Weighted Anderson clusters for the spin-(1, 3/2, 1) Heisenberg trimerized chain with biquadratic exchange

Each cell n ∈ ℤ has spins aₙ, bₙ and cₙ of lengths 1, 3/2 and 1 (ħ = 1), and

H = Σₙ [aₙ·bₙ + bₙ·cₙ + 1.5 cₙ·aₙ₊₁ + 0.2 [(aₙ·bₙ)² + (bₙ·cₙ)²] + 0.3 (cₙ·aₙ₊₁)²].

Bound the ground-state energy per cell, e, by sharing each coupling among its copies in a finite cluster, equally and then optimally.

Gaps come from the printed, rounded bounds.

If the translates of K add up to H, then e is at least K's lowest level. All bounds are verified and rounded outwards. On the consecutive sites b₁, c₁, a₂, b₂ (written b₁…b₂), equal shares give

K = a₂·b₂ + b₁·c₁ + (3/2) c₁·a₂ + (1/5) [(a₂·b₂)² + (b₁·c₁)²] + (3/10) (c₁·a₂)².

For total spin 0, with b₁ + c₁ of length ½, 3/2 or 5/2, the matrix is [[−51/20, 11√2/10, 3√3/20], [11√2/10, −7/5, 3√6/10], [3√3/20, 3√6/10, 51/20]]. The lowest sectors of K begin at −3.641 for total spin 0 (3 multiplets), −3.558 for 1 (7), −3.358 for 2 (8) and −1.953 for 3 (6). So e ≥ −3.641.

On a₁…b₂, equal shares give

K = (1/2) (a₁·b₁ + a₂·b₂) + b₁·c₁ + (3/2) c₁·a₂ + (1/10) [(a₁·b₁)² + (a₂·b₂)²] + (1/5) (b₁·c₁)² + (3/10) (c₁·a₂)².

The lowest sectors of K begin at −3.455 for total spin 0 (7 multiplets), −3.6232 for 1 (18), −3.380 for 2 (21) and −2.540 for 3 (17). So e ≥ −3.624.

The lowest multiplet has ⟨a₁·b₁⟩ = −2.30 and ⟨a₂·b₂⟩ = −1.81; ⟨(a₁·b₁)²⟩ = 5.54 and ⟨(a₂·b₂)²⟩ = 3.92. To first order, moving part of a positive coupling to a copy with a higher mean raises the level, though the joint optimum need not follow this for every copy. Optimizing and rounding gives

K = 0.28 a₁·b₁ + 0.72 a₂·b₂ + b₁·c₁ + 1.5 c₁·a₂ + 0.06 (a₁·b₁)² + 0.14 (a₂·b₂)² + 0.2 (b₁·c₁)² + 0.3 (c₁·a₂)².

The lowest sectors of K begin at −3.507 for total spin 0, −3.596 for 1, −3.402 for 2 and −2.724 for 3. So e ≥ −3.596.

Matrix-product states of bond dimension χ give e ≤ −3.486 (χ = 2), −3.514 (χ = 4), −3.532 (χ = 8) and −3.535 (χ = 16 to 48). For 7 of the 14 clusters tried, picked by their results, the table has the lower bound with equal shares, that level's total spin, and the bound with optimized shares. A gap is the distance to −3.535 as a fraction of that bound's depth below the infinite-temperature energy of 1.4.

cluster | spins | states | equal shares | total spin | gap | optimized | gap | time
b₁…b₂ | 4 | 144 | −3.641 | 0 | 2.1% | −3.641 | 2.1% | 0.02 s
c₁…a₃ | 5 | 324 | −3.594 | 3/2 | 1.2% | −3.594 | 1.2% | 0.02 s
b₁…a₃ | 6 | 1296 | −3.617 | 0 | 1.7% | −3.594 | 1.2% | 0.2 s
a₁…a₃ | 7 | 3888 | −3.636 | 1 | 2.0% | −3.574 | 0.79% | 0.3 s
c₁…c₃ | 7 | 3888 | −3.636 | 1 | 2.0% | −3.574 | 0.79% | 0.3 s
b₁…b₃ | 7 | 5184 | −3.561 | 3/2 | 0.53% | −3.558 | 0.47% | 0.2 s
a₁…b₃ | 8 | 15552 | −3.605 | ½ | 1.4% | −3.556 | 0.43% | 1 s

So −3.556 ≤ e ≤ −3.535. The lower bound comes from the row a₁…b₃, by a separate certificate that is not printed. The cluster a₁…a₃, which cuts c₀·a₁, (c₀·a₁)² on the left and a₃·b₃, (a₃·b₃)² on the right, leaves an optimized gap of 0.039, which is 1.7 times the 0.023 of b₁…b₃, which cuts a₁·b₁, (a₁·b₁)² on the left and b₃·c₃, (b₃·c₃)² on the right. On b₁…a₃ optimizing gains 0.023. With the rest kept equal, reweighting bₙ·cₙ alone recovers 92% of the unrounded gain; cₙ·aₙ₊₁ alone, 92%; (bₙ·cₙ)² alone, 81%; (cₙ·aₙ₊₁)² alone, 69% (separate gains need not add up).

On a₁…b₃, the rounded shares below, listed from left to right, prove e ≥ −3.565. This cluster's −3.556 in the table above uses the shares before rounding. At the optimum, some state of the lowest level gives all copies of a term one mean. The means are uncertified.

term | copies' means at equal shares | new shares | common mean at the optimum | trial state
aₙ·bₙ | −2.41, −1.77, −1.89 | 0.08, 0.6, 0.32 | −1.886 | −1.857
bₙ·cₙ | −1.83, −1.88 | 0.34, 0.66 | −1.884 | −1.857
cₙ·aₙ₊₁ | −1.44, −1.46 | 0.77, 0.73 | −1.429 | −1.422
(aₙ·bₙ)² | 5.95, 3.77, 4.15 | 0.03, 0.11, 0.06 | 4.137 | 4.036
(bₙ·cₙ)² | 3.94, 4.13 | 0.07, 0.13 | 4.129 | 4.036
(cₙ·aₙ₊₁)² | 2.35, 2.42 | 0.16, 0.14 | 2.351 | 2.323

Periodic rings have the uncertified energies per cell −3.5933 for 2 cells (below [−3.556, −3.535]) and −3.4869 for 3 (above).

With coupling J on (cₙ·aₙ₊₁)², the cluster a₁…b₂ has these rounded best shares. The upper bounds use χ ≤ 16.

J | equal-share bound | shares of aₙ·bₙ | (aₙ·bₙ)² | e ≥ | e ≤
0.15 | −4.003 | 0.16, 0.84 | 0.04, 0.16 | −2381/600 | −3.895
0.45 | −3.277 | 0.64, 0.36 | 0.18, 0.02 | −3.247 | −3.198
0.6 | −2.964 | 0.2, 0.8 | 0.05, 0.15 | −2.921 | −2.884
0.9 | −2.440 | 0, 1 | 0, 0.2 | −2.343 | −2.317